A wire with four sharp bends

A hard-walled strip of width 1 has mitred corners. Its centre line comes from infinity, turns 60° left at A, runs 3, turns 30° right at B, runs 1.5, turns 30° right at C, runs 1, turns 45° right at D, and goes on for ever. Bound the eigenvalues λₙ of −∇² below the continuum's edge π².

Bounds are rounded outwards (lower ones down, upper ones up). Gaps and binding energies come from the printed numbers.

Let the two leads start 1/4 beyond the first and last inner corners. Cut each lead off. A hard wall at the cut raises the levels. A Robin wall with the coefficient κ = √(t − ε), where t is that lead's threshold, can only lower any level that lies below the energy ε. With ε at the edge, finite elements (Lehmann–Goerisch from below, Ritz from above) bracket the count:

lead kept, in widths | Robin levels ≥ | hard levels ≤ | count | time
0 | 9.488, 9.680, 10.53 | 10.01 | 0 to 2 | 0.2 s
1/2 | 9.576, 9.728, 10.41 | 9.895 | 0 to 2 | 0.3 s
3/2 | 9.644, 9.770, 10.25 | 9.769, 9.994 | 1 to 2 | 0.3 s

Putting ε at each level gives the lower bounds below, and trial tails that decay at the rate κ give the upper ones. Binding is the edge minus the upper bound.

n | κ | lower | upper | binding/edge | gap/binding
1 | 0.4207 | 9.69244 | 9.69250 | 1.79% | 0.034%
2 | 0.2252 | 9.818738 | 9.818814 | 0.51% | 0.15%

So exactly two levels lie below the edge, and the hard walls miss one. By the same method, a lone bend has its lowest level in [9.8597, 9.8599] at 30°, [9.8208, 9.8210] at 45° and [9.7195, 9.7199] at 60°. So by the upper bounds λ₁ binds 1.18 times as strongly as the sharpest bend alone. The table gives the trial probabilities (uncertified).

n | AB | BC | CD | both ends
1 | 41.5% | 10.7% | 6.1% | 41.7%
2 | 7.1% | 10.5% | 15.8% | 66.6%